The Lipkin–Meshkov–Glick model with 20 fermions: bounds from sums of squares

20 fermions occupy two 20-fold levels a distance 80 apart, in the multiplet of largest quasi-spin. They have the pair-scattering term −(S₊² + S₋²)/2 and an exchange term −2 (S_x² + S_y²). On the 21 states of S = 10, with [S_x, S_y] = iS_z,
H = −3 S_x² − S_y² + 80 S_z.
Bound the lowest eigenvalue E.

Bounds are rounded outwards (lower ones down, upper ones up). Gaps and percentages come from the printed numbers, unless stated otherwise.

A coherent state along the unit vector n has ⟨S_x²⟩ = 95 n_x² + 5, so ⟨H⟩ = −285 n_x² − 95 n_y² + 800 n_z − 20. At n = (0, 0, −1), E ≤ −820.00. At the unrounded minimum the curvatures of ⟨H⟩/S are 23.00 and 61.00, so harmonic fluctuations would lower its −820.000 by (√61.00 − √23.00)²/4, to −822.272 (uncertified). With m the projection on the unrounded best n, the states m = 9 and 8 lie 42.0 and 88.0 above m = 10, and |⟨10|H|8⟩| ≈ 13.8. Mixing m ≥ 8 gives E ≤ −822.108, m ≥ 6 gives E ≤ −822.222 and m ≥ 2 gives E ≤ −822.226.

Berezin–Lieb. H is an integral over coherent-state projectors, which resolve the identity, of a function found by S_x → 11 n_x and S_x² → 11·11.5 n_x² − 5.5. So E is at least that function's minimum on the sphere. The function is −379.5 n_x² − 126.5 n_y² + 880 n_z + 22. Adding 442.75 (n² − 1) and completing squares, E ≥ 22 − 442.75 − 440²/442.75 ≥ −858.02.

Real squares. Adding 3.8 times the Casimir S_x² + S_y² + S_z² = 110 gives H + 418 = 0.8 S_x² + 2.8 S_y² + 3.8 S_z² + 80 S_z. Completing each square, E ≥ −418 − 40²/3.8 ≥ −839.06. Equality would need the sharp values S_x = 0, S_y = 0 and S_z ≈ −10.5, against ΔS_x ΔS_y ≥ |⟨S_z⟩|/2 ≈ 5.25.

Complex squares are positive too, and bring in the commutators:
A = 0.94 S_x − 1.66 iS_y, A†A = 0.8836 S_x² + 2.7556 S_y² + 1.5604 S_z,
B = 3.94 S_z + 39.17, B†B = 15.5236 S_z² + 308.6596 S_z + 1534.2889.
With 3.94 times the Casimir,
H + 433.4 = 0.94 S_x² + 2.94 S_y² + 3.94 S_z² + 80 S_z = A†A/0.94 + B†B/3.94 + r S_y² − 39.17²/3.94,
where r = 2.94 − 1.66²/0.94 ≈ 0.0085 > 0. So E ≥ −433.4 − 39.17²/3.94 ≥ −822.82.

Diagonalization gives E ≤ −822.22604, which is about 2.23 below the best coherent state's −820.000. Gaps are shares of that 2.23. The ground state's unrounded moments give ⟨A†A/0.94⟩ ≈ 0.13, ⟨B†B/3.94⟩ ≈ 0.43 and ⟨r S_y²⟩ ≈ 0.027. The harmonic estimate is too low by 2.1%. The best sums of squares of polynomials of degree d in the spin give these bounds, beside the (uncertified) moments of their dual solutions. Each row has its own certificate, which isn't printed, so d = 1 can beat the rounded squares above.
d | operators | E ≥ | gap | ⟨S_x²⟩ | ⟨S_y²⟩ | ⟨S_z²⟩ | ⟨S_z⟩ | time
1 | 4 | −822.78790 | 25% | 8.75 | 2.81 | 98.44 | −9.92 | 20 ms
2 | 9 | −822.22607 | 0.0013% | 7.77 | 3.18 | 99.04 | −9.95 | 50 ms
exact | – | −822.22605 | – | 7.77 | 3.18 | 99.04 | −9.95 | –

For other spins, with the linear terms multiplied by S/10, the energy, that scale and each method's gap are below. The row S = 10 uses the figures above, and the others unrounded ones.
S | E ≤ | scale | Berezin–Lieb | real squares | d = 1 | d = 2
5/2 | −55.35 | 0.356 | 2476% | 1070% | 117% | ≤0.01%
5 | −210.94 | 0.948 | 1799% | 858% | 53% | ≤0.01%
10 | −822.22 | 2.23 | 1605% | 755% | 25% | 0.0013%
20 | −3244.86 | 4.86 | 1504% | 703% | 12% | ≤0.01%
40 | −12890.19 | 10.2 | 1450% | 675% | 6.2% | ≤0.01%